Stretching zero-point energy of methyl fluoroformate

Consider the 7 bonds of methyl fluoroformate (SMILES COC(=O)F), with the dihedral O–C–O–C near 0°, leaving out all other motion: 1 is C–F (1.329 Å, a = 2.2 Å⁻¹); 2 is C–O (1.190 Å, a = 2.29 Å⁻¹); 3 is C–O (1.322 Å, a = 2.23 Å⁻¹); 4 is C–O (1.432 Å, a = 1.96 Å⁻¹); 5 and 6 are C–H (1.100 Å, a = 1.93 Å⁻¹); 7 is C–H (1.096 Å, a = 1.92 Å⁻¹). With Δrᵢ a bond's extension and aᵢ its Morse parameter, let xᵢ = aᵢΔrᵢ ∈ ℝ, pᵢ = −i∂/∂xᵢ and yᵢ = 1 − exp(−xᵢ). Wilson's kinetic matrix and B3LYP/def2-SVP force constants, rounded and without couplings under 0.4%, give symmetric matrices g and f. In cm⁻¹, H = p·gp + y·fy, with

p·gp = 11.1p₁² + 12.9p₂² + 12.2p₃² + 9.45p₄² + 67.5(p₅² + p₆²) + 66.8p₇² − 7.8p₁p₂ − 4.3p₁p₃ − 8.9p₂p₃ − 4p₃p₄ − 3.7(p₄p₅ + p₄p₆) − 2.9p₄p₇ − 3.4p₅p₆ − 3.6(p₅p₇ + p₆p₇),
y·fy = 34000y₁² + 71600y₂² + 38400y₃² + 34200y₄² + 36100(y₅² + y₆²) + 37600y₇² + 11000(y₁y₂ + y₂y₃) + 9600y₁y₃ − 720y₁y₄ − 1900y₂y₄ + 420(y₂y₅ + y₂y₆) + 2700y₃y₄ − 740(y₃y₅ + y₃y₆) + 2200(y₄y₅ + y₄y₆) + 1500y₄y₇ + 350y₅y₆.

Bound its lowest eigenvalue E. All claims are about this model, not about experiment.

Bounds, including any figure marked "at least", are rounded outwards (lower ones down, upper ones up); within lower bounds, ε and d·η/2 are rounded up, and the bonds' energies down. The percentages below come from the printed numbers.

Uncoupled, each bond would be a Morse oscillator with energy √(gᵢᵢfᵢᵢ) − gᵢᵢ/4, in all 611.554 + 957.837 + 681.406 + 566.136 + 2·1544.134 + 1568.128 = 7473.329. Since |2gᵢⱼpᵢpⱼ| ≤ ε(gᵢᵢpᵢ² + gⱼⱼpⱼ²) for ε = |gᵢⱼ|/√(gᵢᵢgⱼⱼ), and likewise for f, paying for the cross terms leaves the shares (0.489, 0.319, 0.273, 0.607, 0.873, 0.873, 0.888) of the gᵢᵢ and (0.744, 0.753, 0.704, 0.846, 0.948, 0.948, 0.979) of the fᵢᵢ. So E ≥ 369.18 + 469.99 + 299.23 + 405.95 + 2·1405.36 + 1462.84 = 5817.91, and with one quantum in bond 3 the next level is at least 6411.37.

Completing a square with any vector field F(x) gives p·gp ≥ div F − F·g⁻¹F. Take F = N(y − η) for a matrix N with diagonal d, so that div F = Σdᵢ(1 − yᵢ), and put η = f⁻¹d/2. What remains is a quadratic form, and

E ≥ tr N − d·η/2 whenever f − Nᵀg⁻¹N ⪰ 0.

For N = diag(433.8, 659.7, 425.4, 428.1, 1489.9, 1489.9, 1515.1) that matrix has the pivots 12400, 18500, 12200, 8560, 2610, 2030, 2.73, and E ≥ 6441.9 − 49.94. The choice N = √(gf) makes the matrix vanish. Its trace is half the sum of the harmonic frequencies 967.7, 1142.0, 1339.7, 1960.4, 3053.6, 3153.4, 3201.4, which before their rounding is at least 7409.15. It has d = (578.20, 924.60, 642.79, 559.32, 1560.03, 1560.03, 1584.18) and η = (0.00672, 0.00536, 0.00695, 0.00629, 0.0214, 0.0214, 0.0209), whose unrounded values give d·η/2 ≤ 58.32.

From above, take the product of exp(−bᵢ(1 − mᵢ)xᵢ + bᵢyᵢ), with b = (55.34, 74.5, 56.1, 60.16, 23.13, 23.13, 23.72) and means ⟨y⟩ = m = (0.00716, 0.00555, 0.00741, 0.00641, 0.0214, 0.0214, 0.0209). Its energy is 3708.46 (kinetic) + 3708.35 (variances) + 59.21 (m·fm). Ritz's method multiplies it by polynomials in y. Each distance below is to the best opposite bound, 7350.83 or 7351.28, relative to the anharmonic correction 58.32.

method | bound | distance | time
N diagonal | ≥ 6391.96 | 1640% | 30 ms
N on bonds that meet (27 entries) | ≥ 7314.5 | 63% | 50 ms
N full (49 entries) | ≥ 7350.83 | 0.77% | 30 ms
degree 0 (1 function) | ≤ 7476.1 | 215% | 40 ms
degree 2 (36 functions) | ≤ 7362.9 | 21% | 50 ms
degree 4 (330 functions) | ≤ 7352.6 | 3.0% | 70 ms
degree 6 (1716 functions) | ≤ 7351.41 | 0.99% | 100 ms
degree 8 (6435 functions) | ≤ 7351.28 | 0.77% | 500 ms

Temple's inequality cannot start, since 6411.37 is 940 below the trial energy. So 7350.83 ≤ E ≤ 7351.28 for methyl fluoroformate, and the uncoupled value is too high by at least 120.

Forcing some entries of N to zero, and maximizing its trace again, shows what the 5 kinds of pair with the largest |NᵢⱼNⱼᵢ| are worth; the loss is the fall in the lower bound. Couplings are relative to the geometric mean of the diagonal, and the correlation of the y's is the Ritz state's.

pairs | bonds | in g | in f | correlation | loss
(2,3) | C–O, C–O | −0.355 | 0.105 | −0.229 | 220
(1,2) | C–F, C–O | −0.326 | 0.111 | −0.215 | 190
(3,4) | C–O, C–O | −0.186 | 0.037 | −0.119 | 72
(1,3) | C–F, C–O | −0.185 | 0.133 | −0.174 | 72
(5,7) (6,7) | C–H, C–H | −0.027 | 0 | −0.013 | 59

For other masses, recalculate the full N, and the Ritz value at degree 8 with b and m adapted to the new g. A deuteron on bond 5 makes g₅₅ = 36.37 and 6941.93 ≤ E ≤ 6942.38. A deuteron on bond 7 makes g₇₇ = 35.99 and 6935.92 ≤ E ≤ 6936.37. In this model deuterium therefore prefers bond 7 (C–H), by at least 5.5 cm⁻¹.

Gaps and ratios use the printed bounds unless stated. Intermediate decimals and uncertified values are each rounded from full precision. The final lower bound is that of the full N, kept to eight decimals.